A particle in a polyomino of 19 squares

· A B · · ·
· · C D · ·
· E F G H ·
I J K L M N
O P Q R S ·

A to S are unit squares. Bound the lowest eigenvalue λ of the continuum −∇² in the lettered region, with ψ = 0 on its walls. How is the kinetic energy shared between the directions?

Bounds, including the ranges in percent, are rounded outwards (lower ones down, upper ones up). Gaps and those ranges come from the printed bounds.

Enlarging the region lowers λ, so the enclosing 6×5 box gives λ ≥ π²(1/36 + 1/25) ≥ 0.6689. Rounding it into a disc of the same area 19 also lowers it (Faber–Krahn), so λ ≥ 2.4048²π/19 ≥ 0.9562. Along a wall-to-wall chord of length ℓ, the kinetic energy is at least π²/ℓ² per unit probability. Summed over the axis-parallel chords through a point, 1/ℓ² is 1/36 + 1/25 = 61/900 in K; 1/25 + 1/25 = 2/25 in Q; 1/36 + 1/16 = 13/144 in L; 1/25 + 1/16 = 41/400 in F and R; 1/16 + 1/16 = 1/8 in G; 1/36 + 1/9 = 5/36 in J and M; and no less in A, B, C, D, E, H, I, N, O, P and S. So λ ≥ 61π²/900 ≥ 0.6689.

The inscribed 4×3 rectangle EFGHJKLMPQRS gives λ ≤ 25π²/144 ≤ 1.714. A better trial state mixes the normalized ground states of three rectangles, each extended by zero: u₁ on EFGHJKLMPQRS (4×3, level 1.714), u₂ on IJKLMOPQRS (5×2, level 2.863) and u₃ on CDFGKLQR (2×4, level 3.085). Where they overlap, (∫uᵢuⱼ, ∫∇uᵢ·∇uⱼ) is (0.753, 1.13) for u₁u₂; (0.756, 0.934) for u₁u₃; (0.442, 0.448) for u₂u₃. These are rounded to the safe side, and ψ = 10u₁ + u₂ + 2u₃ has ∫ψ² ≥ 152.068 and ∫|∇ψ|² ≤ 248.355, so λ ≤ 1.634.

Hersch's method gives each shared edge its own number p, and adds p∫ψ² over that edge to the energy on one side and −p∫ψ² on the other, which changes nothing in total. Each square then separates into intervals with these Robin coefficients at their ends (∞ at walls), and λ is at least the lowest square's level. The table gives each interval's two coefficients and its ground state, with rounded constants and coordinates measured within the square, and adds up the exact levels, each rounded down.

square | x ends: ground state | y ends: ground state | level ≥
A | (∞, −2.94): sinh(2.92x) | (∞, ∞): sin(πy) | −8.545 + 9.869 = 1.324
B | (2.94, ∞): sin(2.45(1−x)) | (−2.22, ∞): sinh(2.16(1−y)) | 5.989 − 4.675 = 1.314
C | (∞, 0.18): sin(1.68x) | (−1.29, 2.22): sinh(1.23(1−y) + 0.62) | 2.814 − 1.508 = 1.306
D | (−0.18, ∞): sin(1.45(1−x)) | (−1.25, ∞): sinh(0.888(1−y)) | 2.093 − 0.789 = 1.304
E | (∞, −0.95): sin(0.385x) | (−0.58, ∞): sin(1.08(1−y)) | 0.148 + 1.159 = 1.307
F | (0.95, 0.03): cos(0.866x − 0.83) | (−0.24, 1.29): sin(0.737(1−y) + 0.52) | 0.750 + 0.543 = 1.293
G | (−0.03, 1.07): cos(0.859x + 0.035) | (−0.22, 1.25): sin(0.746(1−y) + 0.54) | 0.738 + 0.556 = 1.294
H | (−1.07, ∞): sinh(0.461(1−x)) | (−0.43, ∞): sin(1.24(1−y)) | −0.213 + 1.527 = 1.314
I | (∞, −1.63): sinh(1.46x) | (0.56, ∞): sin(1.86(1−y)) | −2.146 + 3.470 = 1.324
J | (1.63, −0.49): sin(0.496x + 0.30) | (0.58, 0.58): cos(1.03y − 0.51) | 0.246 + 1.056 = 1.302
K | (0.49, 0.05): cos(0.690x − 0.62) | (0.68, 0.24): cos(0.904y − 0.64) | 0.475 + 0.817 = 1.292
L | (−0.05, 0.68): cos(0.700x + 0.071) | (0.7, 0.22): cos(0.900y − 0.66) | 0.489 + 0.810 = 1.299
M | (−0.68, 2.94): sin(0.385(1−x) + 0.13) | (0.91, 0.43): cos(1.08y − 0.70) | 0.148 + 1.165 = 1.313
N | (−2.94, ∞): sinh(2.92(1−x)) | (∞, ∞): sin(πy) | −8.545 + 9.869 = 1.324
O | (∞, −0.97): sin(0.299x) | (∞, −0.56): sin(1.10y) | 0.089 + 1.209 = 1.298
P | (0.97, −0.4): sin(0.391x + 0.38) | (∞, −0.58): sin(1.08y) | 0.152 + 1.159 = 1.311
Q | (0.4, 0.05): cos(0.638x − 0.56) | (∞, −0.68): sin(0.949y) | 0.407 + 0.900 = 1.307
R | (−0.05, 0.63): cos(0.676x + 0.074) | (∞, −0.7): sin(0.921y) | 0.457 + 0.847 = 1.304
S | (−0.63, ∞): sin(1.02(1−x)) | (∞, −0.91): sin(0.515y) | 1.031 + 0.265 = 1.296

Hence λ ≥ 1.292, set by K. Subdividing tightens this. Each row below uses the optimal p on its grid for the lower bound, and Rayleigh–Ritz with piecewise biquadratic functions for the upper one. Graded parts grow as 1:3:5:… from both ends.

parts per side | numbers p | functions | lower | upper | gap/upper | time
1 | 26 | 53 | 1.300 | 1.394 | 6.7% | 10 ms
2 equal | 128 | 257 | 1.336 | 1.385 | 3.5% | 30 ms
4 equal | 560 | 1121 | 1.358 | 1.381 | 1.7% | 70 ms
8 equal | 2336 | 4673 | 1.3691 | 1.3791 | 0.73% | 0.3 s
8 graded | 2336 | 4673 | 1.3731 | 1.3783 | 0.38% | 0.3 s
16 graded | 9536 | 19073 | 1.3766 | 1.3782 | 0.12% | 1.5 s

The certificate's 1.292 closes 80% of the gap between Faber–Krahn's 0.9562 and the upper bound 1.3782.

Let T be the ground state's kinetic energy along the x axis. Multiplying that term by t is the same as dividing lengths along the axis by √t, and the new level is at most 1.3782 + (t − 1)T.

t | lower | upper | hence
0.25 | 0.8706 | 0.8723 | T ≤ 0.677
0.64 | 1.1633 | 1.1655 | T ≤ 0.597
0.81 | 1.2674 | 1.2698 | T ≤ 0.584
1.21 | 1.4882 | 1.4910 | T ≥ 0.523
1.44 | 1.6055 | 1.6084 | T ≥ 0.516
4 | 2.7255 | 2.7305 | T ≥ 0.449

With 1.3766 ≤ λ ≤ 1.3782, T is 37% to 43% of λ along x (the best trial state has 40.1%).